The low levels of Li₂H₈¹³⁺ as a piece of the honeycomb lattice

Nuclei 1–10, of charges 1, 1, 1, 1, 1, 1, 1, 1, 3, 3, are fixed in the xy plane at (0,1), (0,3), (1,2), (3,2), (4,1), (4,3), (6,1), (6,3), (7,0) and (7,4), with x in units of 0.3 and y in units of 0.3√3. An electron in ℝ³, at distances r₁, …, r₁₀ from them, has H = −½Δ − 1/r₁ − … − 1/r₈ − 3/r₉ − 3/r₁₀ in atomic units. Which levels lie below −7.605, and in what order?

Bounds are rounded outwards (lower ones down, upper ones up). Gaps come from the printed bounds.

The point group C₂v makes the sites within {1,2}, {5,6}, {7,8} and {9,10} equivalent. Its 4 symmetry sectors are named here by a function that belongs to each, about the centroid, (s) being the invariant one. The second level of (s) is called 2(s). One s orbital on each of the 10 sites spans 6×(s) and 4×(y), and the 30 p orbitals span 10×(s), 10×(y), 6×(z) and 4×(yz).

The table gives the distances Rᵢⱼ and, from their unrounded values, the potential of the other charges Zⱼ and ⟨H⟩ (rounded up) in each nucleus's own 1s orbital.
site | to 1,2 | to 3 | to 4 | to 5,6 | to 7,8 | to 9,10 | Σ Zⱼ/Rᵢⱼ | 1s energy
1 | 1.04 | 0.6 | 1.04 | 1.2, 1.59 | 1.8, 2.08 | 2.16, 2.62 | 8.62 | −7.45
3 | 0.6 (×2) | – | 0.6 | 1.04 (×2) | 1.59 (×2) | 2.08 (×2) | 11.1 | −8.39
4 | 1.04 (×2) | 0.6 | – | 0.6 (×2) | 1.04 (×2) | 1.59 (×2) | 12.6 | −9.32
5 | 1.2, 1.59 | 1.04 | 0.6 | 1.04 | 0.6, 1.2 | 1.04, 1.8 | 12.1 | −9.24
7 | 1.8, 2.08 | 1.59 | 1.04 | 0.6, 1.2 | 1.04 | 0.6, 1.59 | 13.0 | −9.27
9 | 2.16, 2.62 | 2.08 | 1.59 | 1.04, 1.8 | 0.6, 1.59 | 2.08 | 7.21 | −11.5

By Birman–Schwinger, the levels below −(3.9)²/2 are as many as the eigenvalues above 3.9 of Σ ZᵢPᵢₙ/n, where Zᵢ is site i's charge and Pᵢₙ projects on its shell n of Sturmians (hydrogen orbitals with exponent 3.9) in the inner product of −½Δ + 7.605. Past shell N, replacing 1/n by 0 can only lower that count, and by 1/(N+1) only raise it. The larger count is finite once 14/(N+1) < 3.9, from N = 3 on. Interval arithmetic gives these numbers of levels in each sector, and of states in all:
N | (s) | (y) | (z) | others | states | time
2 | ≥0 | ≥0 | ≥0 | ≥0 | ≥0 | 20 ms
3 | 1–12 | 0–8 | 0–3 | 0–2 | 1–25 | 70 ms
4 | 2–6 | 1–4 | 0–1 | 0–1 | 3–12 | 0.1 s
6 | 3–4 | 2 | 1 | 0 | 6–7 | 0.3 s
8 | 4 | 2 | 1 | 0 | 7 | 1.2 s
So exactly 7 states, not counting spin, lie below −7.605.

Moving the exponent from 3.9 until a count changes encloses each level E.
level | N=4 (0.6 s) | N=6 (0.9 s) | N=9 (4.9 s) | functions | last gap/(−E)
1(s) | [−14.7, −10.9] | [−13.16, −12.42] | [−12.90, −12.71] | 850 | 1%
2(s) | [−12.4, −8.3] | [−11.6, −10.3] | [−11.27, −10.97] | 850 | 3%
3(s) | [−10.6, −6.1] | [−9.63, −8.30] | [−9.36, −9.07] | 850 | 3%
4(s) | [−9.04, −5.30] | [−8.14, −7.27] | [−8.005, −7.911] | 850 | 1%
1(y) | [−14.7, −8.8] | [−12.8, −10.9] | [−12.20, −11.75] | 800 | 4%
2(y) | [−10.2, −5.8] | [−9.21, −7.91] | [−8.93, −8.66] | 800 | 3%
1(z) | [−8.73, −6.87] | [−8.41, −8.19] | [−8.376, −8.355] | 620 | 0.3%
Of 14 pairs of levels in different sectors, these columns order 3, 8 and 14. N = 9 proves 1(s) < 1(y) < 2(s) < 3(s) < 2(y) < 1(z) < 4(s).

The first excitation, to 1(y), costs between 0.510 and 1.15.

With all lengths times 0.5, N = 9 gives 1(s) in [−21.856, −21.808], 1(y) in [−17.60, −17.43], 2(s) in [−16.519, −16.431], 3(s) in [−11.808, −11.714], 2(y) in [−11.14, −11.03], 1(z) in [−12.6872, −12.6773] and 4(s) in [−10.424, −10.369]. So on the way 3(s) crosses 1(z) and 2(y) crosses 1(z).